Ground-state bootstrap of three coupled Kerr oscillators

Bosonic modes a, b and c have, with no cut-off on the number of quanta,
  H = a†²a² − a†a + b†²b² − b†b + c†²c² − c†c + 0.5(a†b† + ab) + 0.5(b†c† + bc).
Bound its lowest eigenvalue E₀ on both sides.

Bounds, including derived ones, are rounded outwards (lower ones down, upper ones up). Widths and growth factors come from the printed numbers, and keep two significant digits.

H conserves a†a − b†b + c†c. Means are taken in a ground state, averaged over all phase rotations that fix H, (a, c) → (c, a) and complex conjugation, so they are real. The equations of motion are
  [a, H] = 2a†a² − a + 0.5b†
  [b, H] = 2b†b² + 0.5a† − b + 0.5c†
  [c, H] = 2c†c² + 0.5b† − c
Stationarity, ⟨[O, H]⟩ = 0, gives
  O = ab: 2⟨a†a²b⟩ + 2⟨b†ab²⟩ + 0.5⟨a†a⟩ − 2⟨ab⟩ + 0.5⟨c†a⟩ + 0.5⟨b†b⟩ + 0.5 = 0
  O = bc: 2⟨b†b²c⟩ + 2⟨c†bc²⟩ + 0.5⟨c†a⟩ + 0.5⟨b†b⟩ − 2⟨bc⟩ + 0.5⟨c†c⟩ + 0.5 = 0
No operator lowers the ground energy, so ⟨O†[H, O]⟩ ≥ 0:
  O = a: −2⟨a†²a²⟩ + ⟨a†a⟩ − 0.5⟨ab⟩ ≥ 0
  O = a†: 2⟨a†²a²⟩ + 3⟨a†a⟩ + 0.5⟨ab⟩ − 1 ≥ 0
  O = b: −2⟨b†²b²⟩ − 0.5⟨ab⟩ + ⟨b†b⟩ − 0.5⟨bc⟩ ≥ 0
  O = b†: 2⟨b†²b²⟩ + 0.5⟨ab⟩ + 3⟨b†b⟩ + 0.5⟨bc⟩ − 1 ≥ 0
  O = a†a: −0.5⟨ab⟩ ≥ 0
  O = a†b: 2⟨a†²b†a²b⟩ − 2⟨a†b†²ab²⟩ − 0.5⟨a†a²b⟩ + 4⟨a†b†ab⟩ − 0.5⟨a†abc⟩ + 0.5⟨b†ab²⟩ − 2⟨b†²b²⟩ − ⟨ab⟩ − 0.5⟨bc⟩ ≥ 0

By themselves, squares O†O with O above degree 2 add nothing, since their leading terms can't cancel. They count in the rows that impose both ⟨O†O⟩ ≥ 0 and ⟨O†[H, O]⟩ ≥ 0. The table has the least and greatest ⟨H⟩ that the constraints allow, for all O up to a degree, from exactly checked semidefinite duals. The width between them is relative to 2.02, the best upper bound's gain over the best coherent state, whose energy is about −2.112.

constraints | free moments | lower | upper | width | seconds
squares only | 17 | −4.199 | none | — | 0.1
both, degree 2 | 32 | −4.197 | −1.19 | 1.5 | 0.2
both, degree 3 | 76 | −4.167 | −3.13 | 0.51 | 1
both, degree 4 | 147 | −4.13088504 | −4.02 | 0.055 | 10

A trial state with 18 oscillator states a mode gives E₀ ≤ −4.13088445. With constraints left out at degree 4, each bound's distance from the opposite end of the best interval, [−4.13088504, −4.13088445], grows by the factor in brackets:

restriction | lower | upper
O above degree 2 only annihilates | −4.185 (×92000) | −1.65 (×22)
O above degree 2 has at most one creation operator | −4.147 (×27000) | −3.06 (×9.7)
no O above degree 2 mixes modes | −4.164 (×56000) | −2.07 (×19)
⟨O†[H, O]⟩ ≥ 0 only to degree 3, stationarity kept | −4.13088505 (×1.0) | −3.99 (×1.3)
⟨O†O⟩ only to degree 3 | −4.144 (×22000) | −3.78 (×3.2)

With ⟨H⟩ at most the trial state's energy, the constraints bound other means, beside uncertified values.

mean of | certified at degree 4 | an optimum with squares only
a†a | [1.14163, 1.14164] | 1.20
b†b | [1.28325, 1.28328] | 1.33
a†²a² | [0.38019, 0.38021] | 0.44
a†b† + ab | [−2.05105, −2.05103] | −2.10
a†b†ab | [1.64640, 1.64642] | 1.76

The best coherent state, rounded to a = −0.9, b = 1 and c = −0.9, gives E₀ ≤ −2.107. On the Fock states |0, 0, 1⟩, |1, 0, 0⟩, |1, 1, 1⟩, |1, 2, 2⟩, |2, 2, 1⟩,
  H = [−1, 0, 0.5, 0, 0; 0, −1, 0.5, 0, 0; 0.5, 0.5, −3, 1, 1; 0, 0, 1, −1, 0; 0, 0, 1, 0, −1],
and the vector (−0.17, −0.17, 1, −0.35, −0.35) gives E₀ ≤ −3.87. The ratio ⟨a†²a²⟩/⟨a†a⟩² is in [0.2917, 0.2918], so the number distribution is narrower than Poisson's. The covariance of a†a and b†b is positive, in [0.18135, 0.18143].